Bottom of the lowest band, from local energies, in a tetragonal lattice with space group P4₂cm

A particle in the infinite continuum has H = −∇² + V, where

V = −1.5 C₁ − 2.5 C₂ − 0.6 C₃
C₁ = cos x + cos y
C₂ = sin x sin y cos z
C₃ = sin 2z

The coordinates are the phases bᵢ·r of the cell's reciprocal basis, so ∇² = ∂x² + ∂y² + 1.5∂z², with energies in units of ħ²b₁²/2m. Reciprocal vectors G = (h, j, l) have integer entries, and |G|² = h² + j² + 1.5l². Bound the least energy E₀, which is measured from V's mean.

Bounds are rounded outwards (lower ones down, upper ones up). Percentages come from the printed numbers.

Term by term V ≥ −(1.5×2 + 2.5×1 + 0.6×1) = −6.1, and subdividing the cell proves V ≥ v = −3.73. To improve on E₀ ≥ −3.73, write H = (∇ + ∇S)†·(∇ + ∇S) + ε, with S real and periodic. Here ε = V + ∇²S − |∇S|² is the local energy of exp(−S). The first term is nonnegative and annihilates exp(−S), so min ε ≤ E₀ ≤ max ε (Barta).

Build S from C₁, C₂ and C₃. Each symmetrized wave C below has −∇²C = tC, so its coefficient in ∇Cᵢ·∇Cⱼ is that in CᵢCⱼ times (tᵢ + tⱼ − t)/2.

wave | t | size at most
C₁ | 1 | 2
C₂ | 3.5 | 1
C₃ | 6 | 1
C₄ = cos x cos y | 2 | 1
C₅ = sin x sin y sin z | 3.5 | 1
C₆ = cos 2x + cos 2y | 4 | 2
C₇ = cos 2z | 6 | 1
C₈ = sin 2x sin y cos z + sin x sin 2y cos z | 6.5 | 2
C₉ = cos x sin 2z + cos y sin 2z | 7 | 2
C₁₀ = cos 2x cos 2y | 8 | 1
C₁₁ = cos 2x cos 2z + cos 2y cos 2z | 10 | 2
C₁₂ = cos 2x cos 2y cos 2z | 14 | 1
C₁₃ = sin x sin y sin 3z | 15.5 | 1
C₁₄ = cos 4z | 24 | 1

C₁² = 1 + 2 C₄ + (1/2) C₆, so |∇C₁|² = 1 − (1/2) C₆
C₁C₂ = (1/2) C₈, so ∇C₁·∇C₂ = −(1/2) C₈
C₁C₃ = C₉, so ∇C₁·∇C₃ = 0
C₂² = 1/8 − (1/8) C₆ + (1/8) C₇ + (1/8) C₁₀ − (1/8) C₁₁ + (1/8) C₁₂, so |∇C₂|² = 7/16 − (3/16) C₆ + (1/16) C₇ − (1/16) C₁₀ + (3/16) C₁₁ − (7/16) C₁₂
C₂C₃ = (1/2) C₅ + (1/2) C₁₃, so ∇C₂·∇C₃ = (3/2) C₅ − (3/2) C₁₃
C₃² = 1/2 − (1/2) C₁₄, so |∇C₃|² = 3 + 3 C₁₄

For S = s₁C₁ + s₂C₂ + s₃C₃, ε has mean −s₁² − 0.4375 s₂² − 3 s₃², and its terms include C₁ times −1.5 − s₁, C₂ times −2.5 − 3.5 s₂ and C₃ times −0.6 − 6 s₃.

The coefficients −1.5, −5/7 and −0.1 would make ∇²S cancel V. Tuned for a term-by-term estimate, S = −0.15 C₁ − 0.71 C₂ − 0.1 C₃ gives
ε = −0.27304375 − 1.35 C₁ − 0.015 C₂ − 0.213 C₅ + 0.10576875 C₆ − 0.03150625 C₇ + 0.1065 C₈ + 0.03150625 C₁₀ − 0.09451875 C₁₁ + 0.22054375 C₁₂ + 0.213 C₁₃ − 0.03 C₁₄.
The waves add up to at most 4.069 in size, so E₀ ≥ −4.35, which is no better than v.

Tuned for the true minimum, S = −0.59 C₁ − 0.44 C₂ − 0.094 C₃ gives
ε = −0.459308 − 0.91 C₁ − 0.96 C₂ − 0.036 C₃ − 0.12408 C₅ + 0.21035 C₆ − 0.0121 C₇ + 0.2596 C₈ + 0.0121 C₁₀ − 0.0363 C₁₁ + 0.0847 C₁₂ + 0.12408 C₁₃ − 0.026508 C₁₄.
At (0, 0, 0), ε ≈ −1.87, and subdivision proves −1.91 ≤ ε ≤ 1.9 everywhere.

Since min ε is concave in S, it can be maximized numerically, and then proved by subdivision. The listed waves join S in order of their terms' sizes in the last ε above. The shortfall is measured from the upper end of −1.5420 ≤ E₀ ≤ −1.5419, which Ritz's method and a Schur complement give in 538 fully symmetric functions (the ground state is positive, so it has that symmetry).

waves in S | rounded coefficients of C₁, C₂, C₃ | E₀ ≥ | relative shortfall | time
C₁, C₂ and C₃ | −0.59, −0.44, −0.094 | −1.904 | 23% | 0.1 s
+ C₆, C₈ | −0.81, −0.48, −0.096 | −1.787 | 16% | 0.2 s
+ C₅, C₁₂, C₁₃ | −0.84, −0.54, −0.094 | −1.694 | 9.9% | 2.5 s
+ C₄, C₇, C₉, C₁₀, C₁₁, C₁₄ | −0.86, −0.56, −0.098 | −1.625 | 5.4% | 0.7 s
+ 14 more from the previous row's ε | −0.96, −0.61, −0.095 | −1.580 | 2.5% | 1.0 s

Add one wave to C₁, C₂ and C₃ and optimize again, for six of the eleven others. C₅ with a rounded coefficient of −0.012 gives E₀ ≥ −1.879 (removing 6.9% of the shortfall), C₆ with 0.024 gives −1.831 (20%), C₁₁ with −0.0040 gives −1.883 (5.8%) and C₁₃ with 0.0060 gives −1.859 (12%). C₈ and C₁₂ each remove little or nothing.

Second-order perturbation theory gives −1.5²×1/1 − 2.5²×(1/8)/3.5 − 0.6²×(1/2)/6 ≈ −2.503, which is provably too low, by about 62% of |E₀|.